Conditions for an energy difference from 2-RDM bounds: two C–C π bonds of lithium acetylide

Lithium acetylide (C₂HLi, SMILES [Li]C#C, with its heavy atoms numbered from the left). It lies along z. Bond lengths in Å: C2–C3 1.21. We keep 4 electrons in 4 localized RHF/def2-SVP orbitals, and freeze the other 12. Filled in the mean field: 1 = πy(C2–C3), 2 = πx(C2–C3). Empty: 3 = πy*(C2–C3), 4 = πx*(C2–C3).

H = Σ h_pq E_pq + ½ Σ (pq|rs)(E_pq E_rs − δ_qr E_ps), where E_pq = a_p†a_q + b_p†b_q, and a and b annihilate up and down electrons. Our bounds are for this finite model, defined by these rounded integrals, with h_pq = h_qp, (pq|rs) = (qp|rs) = (rs|pq) and all others zero. All energies are in millihartree.
h11 = −1606, h22 = −1606, h33 = −1280, h44 = −1280, h13 = 10, h24 = 10
(11|11) = 459, (11|22) = 421, (11|33) = 474, (11|44) = 440, (22|22) = 459, (22|33) = 440, (22|44) = 474, (33|33) = 523, (33|44) = 481, (44|44) = 523
(12|12) = 19, (13|13) = 130, (14|14) = 13, (23|23) = 13, (24|24) = 130, (34|34) = 21
(11|13) = −4, (11|24) = −3, (22|13) = −3, (22|24) = −4, (33|13) = 14, (33|24) = 12, (44|13) = 12, (44|24) = 14
(12|34) = 17, (13|24) = 104, (14|23) = 13, (14|34) = 1, (23|34) = 1

Let Δ be the energy of the lowest doublet with 5 electrons less that of the lowest singlet with 4, which is the energy of attaching an electron within these orbitals. The difference of two lower bounds only estimates Δ. A rigorous window takes each lower bound against the other state's upper bound, so its width is the sum of the two gaps. Which conditions narrow it? The variational 2-RDM (two-electron reduced density matrix) lower bound, or bootstrap, is a semidefinite program. Its unknowns are the one- and two-body moments (expectation values), and it minimizes ⟨H⟩ under conditions that the true state meets. The moments that it finds, the minimizer, need not be those of any state. They can be taken real, and averaged over spin rotations and the changes of orbitals' signs that leave H unchanged. For an open shell, averaging over rotations makes the program smaller but the bound weaker. We start with the sum rules ⟨N⟩ = 4, ⟨E_pq N⟩ = 4⟨E_pq⟩ and ⟨S²⟩ = 0 for the singlet, or ⟨N⟩ = 5, ⟨E_pq N⟩ = 5⟨E_pq⟩ and ⟨S²⟩ = ¾ for the doublet, and with ⟨O†O⟩ ≥ 0 for every O that removes two electrons (the P condition), adds two (Q) or moves one (G). At each step we try further conditions, going on to larger ones, up to a limit, if none gains much. We shortlist them by their results, and from that list keep for both states the cheapest that narrows the window at least nine tenths as much as the best. Where a cost differs between the states we give the larger.

For orbital 1, say, α1 = a1†a1, β1 = b1†b1, α1′ = 1 − α1, n1 = E11, m1 = 2 − n1, q1 = n1 − 1, S1 is its spin, and z1, s1 and d1 project on zero, single and double occupation. Numbers are computed in floating point unless they are called proved. Proved bounds are rounded outwards. Unproved energies and gains can be off by 1 in their last digit, as we round them so that they add up. Working uses the printed numbers, an expectation value given without working uses the unrounded moments, and a 0 may be a small number rounded.

The upper bounds come from trial states. Their main configurations are given as the number of electrons in each orbital, with their weights rounded down.
With 4 electrons, the lowest singlet eigenvector is at −3921.448, with 2200 94.7%, 1111 2.0%, 0220 1.4%, 2002 1.4%, 0022 0.11%, 2020 0.02%.
With 5 electrons, an equal mixture of the two degenerate lowest doublet eigenvectors is at −3488.483, with 2210 48.4%, 2201 48.4%, 0221 0.76%, 2012 0.76%, 1121 0.68%, 1112 0.68%.
They put Δ at 432.965.

Step 1. P, Q and G leave gaps of 1.783 and 4.329. So the difference of the two lower bounds has an error of −2.546, and the window on Δ has width 6.112.

We look at the singlet. We show a few of the moments, rounded, in units of 10⁻⁴. We mostly pick ones that differ a lot from the trial state's, or that a test below depends on.
moment | meaning | trial state | minimizer
m1 | holes in πy(C2–C3) | 534 | 576
m1n3 | holes in πy(C2–C3) times electrons in πy*(C2–C3) | 852 | 928
S1·S2 | spin correlation of πy(C2–C3) and πx(C2–C3) | −61 | −80
S3·S4 | spin correlation of πy*(C2–C3) and πx*(C2–C3) | −61 | −80
E31² | a pair from πy(C2–C3) to πy*(C2–C3) | −2466 | −2586
E12E43 | electrons from πx(C2–C3) to πy(C2–C3) and from πy*(C2–C3) to πx*(C2–C3) | −519 | −603
E31E42 | electrons from πy(C2–C3) to πy*(C2–C3) and from πx(C2–C3) to πx*(C2–C3) | −2747 | −2927
Against the trial state, the minimizer changes the terms of H that move no electrons by +3.66. Among the others, it saves most on moving two electrons from πy(C2–C3) and πx(C2–C3) to πy*(C2–C3) and πx*(C2–C3) (−3.82), then a pair from πy(C2–C3) to πy*(C2–C3) (−1.55), then a pair from πx(C2–C3) to πx*(C2–C3) (−1.55).

To find the numbered tests, we scan thousands of simple inequalities at the minimizer, and pick a few that it breaks, favouring short ones with a large estimated gain.

Erdahl's T2 condition is ⟨O†O + OO†⟩ ≥ 0 for any sum O of products of a creator followed by two annihilators. The three-body terms cancel.
(1) This tests the amplitude for moving two electrons from πx(C2–C3) and πy*(C2–C3) to πy(C2–C3) and πx*(C2–C3) with the T2 operators u = a2†a1a3, v = b4†a3b3 and w = b3†a3b4, writing (u,v) for ⟨u†v + vu†⟩.
(u,u) = ⟨α1α2′α3 + α1′α2α3′⟩ = ⟨½ m1 − ¼ m1m2 − ¼ m1n3 + ¼ m2n3 − ⅓ S1·S2 + ⅓ S1·S3 − ⅓ S2·S3⟩ = ½(576) − ¼(264) − ¼(928) + ¼(264) − ⅓(−80) + ⅓(−144) − ⅓(55) ≈ 16.3
(v,v) = ⟨α3β3β4′ + α3′β3′β4⟩ = ⟨½ n4 + d3 − ½ n3n4⟩ = ½(576) + 176 − ½(264) = 332
(w,w) = ⟨α3β3′β4 + α3′β3β4′⟩ = ⟨½ n3 − d3 − ⅔ S3·S4⟩ = ½(576) − 176 − ⅔(−80) ≈ 165
(u,v) = ⟨−a1†b4†b3a2⟩ = ⟨−⅓ E12E43 − ⅙ E42E13⟩ = −⅓(−603) − ⅙(746) ≈ 77
(u,w) = ⟨−a2†b4†b3a1⟩ = ⟨−⅓ E21E43 − ⅙ E41E23⟩ = −⅓(−63) − ⅙(−15) = 23.5
(v,w) = 0
For O = 8u − 2v − w, (O,O) = 64(16.3) + 4(332) + 165 − 32(77) − 16(23.5) + 4(0) ≈ −304, which is impossible. The trial state gives 124. Mixing in 304/428 ≈ 71% of the trial state would repair it, so alone it can close at most that much of the gap.

We look at the doublet.
moment | meaning | trial state | minimizer
z1 | πy(C2–C3) empty | 78 | 134
m1q3 | holes in πy(C2–C3) times excess electrons in πy*(C2–C3) | 226 | 357
q3q4 | excess electrons in πy*(C2–C3) times excess electrons in πx*(C2–C3) | −3 | −250
S1·S4 | spin correlation of πy(C2–C3) and πx*(C2–C3) | 10 | 76
E31² | a pair from πy(C2–C3) to πy*(C2–C3) | −1221 | −1606
Against the trial state, the minimizer changes the terms of H that move no electrons by +4.53. Among the others, it saves most on moving a pair from πy(C2–C3) to πy*(C2–C3) (−5.00), then a pair from πx(C2–C3) to πx*(C2–C3) (−5.00).

(2) An odd number of electrons in πy(C2–C3), πx(C2–C3), πy*(C2–C3) and πx*(C2–C3) leaves a net spin. With Y = m1 + m2 − q3 − q4 − 1 and T = S1 + S2 − S3 − S4, Y + 2Tz is odd, so its square is at least 1, and averaging over rotations gives 3Y² + 4T² ≥ 3.
⟨Y²⟩ = ⟨3 − m1 − m2 + 2 q3 + 2 q4 + 2 z1 + 2 z2 − s3 − s4 + 2 m1m2 − 2 m1q3 − 2 m1q4 − 2 m2q3 − 2 m2q4 + 2 q3q4⟩ = 0
⟨T²⟩ = ⟨¾ s1 + ¾ s2 + ¾ s3 + ¾ s4 + 2 S1·S2 − 2 S1·S3 − 2 S1·S4 − 2 S2·S3 − 2 S2·S4 + 2 S3·S4⟩ = 6903
⟨3Y² + 4T² − 3⟩ = 3(0) + 4(6903) − 30000 = −2388, which is impossible. The trial state gives 1259. So alone it can close at most 2388/3647 ≈ 65% of the gap.

(3) W = S1·S2 − 3 S1·S4 vanishes unless πy(C2–C3) has an unpaired electron. If only orbital 2 has one too, W ≥ −¾, and if only 4 has, W ≥ −¾. If both have, W is −½ in the quartet and ½ ± ½√13 in the doublets. So, rounding down, W ≥ −(11/8) s1.
⟨(11/8) s1 + S1·S2 − 3 S1·S4⟩ = (11/8)(91) + (−50) − 3(76) ≈ −153, which is impossible. The trial state gives 139. So alone it can close at most 153/292 ≈ 52% of the gap.

T1 is like T2, but for products of three annihilators. T2′ extends T2 by letting each of its two squares add its own single annihilators, on any of the same orbitals, to O. Braces limit O to some orbitals. Three sets in braces give the orbitals for each of O's three factors. Doublet or quartet limits O to that spin. We can ask that a few orbitals have a positive reduced density matrix, with only the electron numbers and spins that the other orbitals can complete. Its higher moments are new unknowns, shared with any other condition on those orbitals.
A condition's cost is its number of Lagrange multipliers: one for an equation or inequality, and r(r + 1)/2 for each spin block with r rows, which makes 424 for P, Q and G. Its gain is the rise in the bound when we add it and solve again.
To search for good orbitals for a type of condition, we estimate the gains of many choices for one state, solve with up to three of the most promising, and list the best for that state. Other candidates may just take the orbitals of a numbered test. In all we solve with 12 conditions, and list 9.
condition | cost | singlet's gain | doublet's gain | error | width
(1) alone | 1 | 0.099 | 0.000 | −2.645 | 6.013
(2) alone | 1 | 0.000 | 0.370 | −2.176 | 5.742
(3) alone | 1 | 0.000 | 0.202 | −2.344 | 5.910
(2) for every choice of orbitals | 3 | 0.000 | 0.370 | −2.176 | 5.742
(1) with any coefficients | 6 | 0.179 | 0.000 | −2.725 | 5.933
quartet T1 | 10 | 0.000 | 0.000 | −2.546 | 6.112
T2 on {1,4} | 39 | 0.000 | 0.155 | −2.391 | 5.957
T2′ on {1,3}†{1}{4} | 58 | 0.000 | 0.187 | −2.359 | 5.925
density matrix of {1,2,4} | 78 | 0.254 | 0.745 | −2.055 | 5.113
We keep the density matrix of {1,2,4}, and the gaps become 1.529 and 3.584.

Step 2. The doublet has the larger gap.
moment | meaning | trial state | minimizer
q4 | excess electrons in πx*(C2–C3) | −4702 | −4318
s3 | πy*(C2–C3) singly occupied | 4998 | 4673
z1 | πy(C2–C3) empty | 78 | 147
S1·S2 | spin correlation of πy(C2–C3) and πx(C2–C3) | −25 | −36
E31² | a pair from πy(C2–C3) to πy*(C2–C3) | −1221 | −1726

The negative eigenvalues of the whole T1 matrix, over spin orbitals, add up to −292 in those units, with most weight on products of the orbitals 133 (29%), 244 (22%), 233 (21%) and 144 (18%). Those of T2 add up to −347, led by 1†13 (21%), 2†23 (17%), 1†12 (16%) and 1†14 (14%).

(4) This tests the amplitude for moving two electrons from πy(C2–C3) and πx(C2–C3) to πy*(C2–C3) and πx*(C2–C3) with the T2 operators u = b1†a1a2, v = b2†a2a4 and w = b1†a3a4.
(u,u) = ⟨α1β1′α2 + α1′β1α2′⟩ = ⟨½ m1 − z1 + ⅔ S1·S2⟩ = ½(360) − 147 + ⅔(−36) = 9
(v,v) = ⟨α2β2′α4 + α2′β2α4′⟩ = ⟨½ m2 − z2 + ⅔ S2·S4⟩ = ½(336) − 116 + ⅔(−11) ≈ 45
(w,w) = ⟨β1′α3α4 + β1α3′α4′⟩ = ⟨¼ − ¼ q3 − ¼ q4 + ¼ m1q3 + ¼ m1q4 + ¼ q3q4 + ⅓ S1·S3 + ⅓ S1·S4 + ⅓ S3·S4⟩ = 2500 − ¼(−4986) − ¼(−4318) + ¼(315) + ¼(108) + ¼(18) + ⅓(−34) + ⅓(2) + ⅓(7) ≈ 4928
(u,v) = ⟨a4†b1†b2a1⟩ = ⟨−⅙ E42m1 + ⅓ E41E12⟩ = −⅙(3) + ⅓(20) ≈ 6.2
(u,w) = ⟨a3†a4†a2a1⟩ = ⟨⅙ E31E42 − ⅙ E41E32⟩ = ⅙(−1499) − ⅙(354) ≈ −309
(v,w) = ⟨−a3†b2†b1a2⟩ = ⟨⅙ E31m2 − ⅓ E32E21⟩ = ⅙(1) − ⅓(30) ≈ −9.8
For O = 15u − 2v + w, (O,O) = 225(9) + 4(45) + 4928 − 60(6.2) + 30(−309) − 4(−9.8) ≈ −2470, which is impossible. The trial state gives 6582.

We solve with 16 conditions, and list 10. From a long list like this one we also drop some at random, but never the best of all for that state.
condition | cost | singlet's gain | doublet's gain | error | width
quartet T1 | 10 | 0.000 | 0.000 | −2.055 | 5.113
T2 on {2,4}†{2}{3} | 13 | 0.000 | 0.001 | −2.054 | 5.112
(4) for every choice of orbitals | 24 | 0.000 | 0.048 | −2.007 | 5.065
density matrix of {1,3,4} | 78 | 0.034 | 1.101 | −0.988 | 3.978
quartet T2 on {1,2}†{1,3,4}{2,3,4} | 78 | 0.237 | 0.079 | −2.213 | 4.797
quartet T2 on {1,2,3}†{1,3,4}{2,3,4} | 171 | 0.241 | 0.138 | −2.158 | 4.734
T2 on {1,2}†{1,2}{3,4} | 172 | 0.232 | 0.121 | −2.166 | 4.760
T2′ on {1,2,4}†{3,4}{3,4} | 216 | 0.601 | 1.155 | −1.501 | 3.357
all of T1 | 220 | 0.248 | 0.352 | −1.951 | 4.513
T2 on {1,2,3,4}†{1,2}{1,2,3,4} | 1386 | 0.247 | 0.388 | −1.914 | 4.478
We keep T2′ on {1,2,4}†{3,4}{3,4}, and the gaps become 0.928 and 2.429.

Step 3. The doublet has the larger gap.
moment | meaning | trial state | minimizer
z2 | πx(C2–C3) empty | 78 | 101
S2·S3 | spin correlation of πx(C2–C3) and πy*(C2–C3) | 10 | 59
S3·S4 | spin correlation of πy*(C2–C3) and πx*(C2–C3) | −1 | −38
E42² | a pair from πx(C2–C3) to πx*(C2–C3) | −1221 | −1387
E32E43 | electrons from πx(C2–C3) to πy*(C2–C3) and from πy*(C2–C3) to πx*(C2–C3) | −20 | −525

(5) This tests the amplitude for moving an electron from πx(C2–C3) to πx*(C2–C3) with the T2′ operators u = E23a1, v = a1E14 and w = E43a1.
(u,u) = ⟨½ m1 + ½ m2 − ½ m1m2 − ½ m1q3 + ½ m2q3 − 2 S2·S3⟩ = ½(347) + ½(349) − ½(165) − ½(319) + ½(46) − 2(59) = 11
(v,v) = ⟨m1 − z1 − 2 S1·S4⟩ = 347 − 99 − 2(6) = 236
(w,w) = ⟨½ + ½ q3 − ½ q4 − ½ m1q3 + ½ m1q4 − ½ q3q4 − 2 S3·S4⟩ = 5000 + ½(−4668) − ½(−4636) − ½(319) + ½(44) − ½(−78) − 2(−38) = 4961.5
(u,v) = ⟨E41E23⟩ = −26
(u,w) = ⟨½ E42m1 + E32E43⟩ = ½(−18) + (−525) = −534
(v,w) = ⟨E41E43⟩ = −100
For O = 12u + 2v + w, (O,O) = 144(11) + 4(236) + 4961.5 + 48(−26) + 24(−534) + 4(−100) = −6974.5, which is impossible. The trial state gives 23501.

(6) The spin of πy*(C2–C3) can couple to πx(C2–C3) only while that holds one electron, and S2·S3 is −¾ in a singlet and ¼ in a triplet. So S2·S3 ≤ ¼ s2.
⟨¼ s2 − S2·S3⟩ = ¼(148) − 59 = −22, which is impossible. The trial state gives 25.2. So alone it can close at most 22/47.2 ≈ 47% of the gap.

We solve with 11 conditions, and list 8.
condition | cost | singlet's gain | doublet's gain | error | width
(6) alone | 1 | 0.000 | 0.017 | −1.484 | 3.340
(5) with any coefficients | 6 | 0.000 | 0.057 | −1.444 | 3.300
density matrix of {2,3} | 15 | 0.000 | 0.017 | −1.484 | 3.340
(5) for every choice of orbitals | 24 | 0.000 | 0.056 | −1.445 | 3.301
density matrices of {1,2,3}, {1,3,4} and {2,3,4} | 234 | 0.014 | 0.860 | −0.655 | 2.483
T2 on {1,2,4}†{1,2}{1,3} | 276 | 0.069 | 0.088 | −1.482 | 3.200
T2 on {1,3,4} | 423 | 0.001 | 0.000 | −1.502 | 3.356
T2 on {2,3,4} | 423 | 0.001 | 0.049 | −1.453 | 3.307
We keep the density matrices of {1,2,3}, {1,3,4} and {2,3,4}, and the gaps become 0.914 and 1.569.

Step 4. The doublet has the larger gap.
moment | meaning | trial state | minimizer
q3 | excess electrons in πy*(C2–C3) | −4702 | −4593
s4 | πx*(C2–C3) singly occupied | 4998 | 4909
z2 | πx(C2–C3) empty | 78 | 107
E31² | a pair from πy(C2–C3) to πy*(C2–C3) | −1221 | −1325
E42² | a pair from πx(C2–C3) to πx*(C2–C3) | −1221 | −1368

We solve with 7 conditions, and list 5.
condition | cost | singlet's gain | doublet's gain | error | width
quartet T1 | 10 | 0.000 | 0.000 | −0.655 | 2.483
all of T1 | 220 | 0.159 | 0.000 | −0.814 | 2.324
T2 on {1,2,3} | 423 | 0.000 | 0.000 | −0.655 | 2.483
all of T2 | 2380 | 0.403 | 0.009 | −1.049 | 2.071
all of T2′ | 2928 | 0.403 | 0.637 | −0.421 | 1.443
We keep all of T2′, and the gaps become 0.511 and 0.932.

In one more step we find no promising test that differs much from the earlier ones. We solve with 4 conditions, but find none that narrows the window, so we stop.

For comparison, P, Q and G would leave 1.329 and 3.763 with all of T1 at a cost of 220, or 0.511 and 1.664 with all of T2′ at a cost of 2928.

For the member of the multiplet with Sz = S, which S₊ annihilates, instead of the average over rotations, P, Q and G alone would cost 1156 and leave an energy gap of 1.688 for the doublet.

For the conditions that we kept, the Lagrange multipliers write H as a constant plus terms with nonnegative expectation values (a sum-of-squares certificate, too long to print). Rounding them and the trial states, checking in exact arithmetic and rounding the result outwards proves −3921.959 ≤ E(singlet) ≤ −3921.447 and −3489.415 ≤ E(doublet) ≤ −3488.482.
So 432.032 ≤ Δ ≤ 433.477.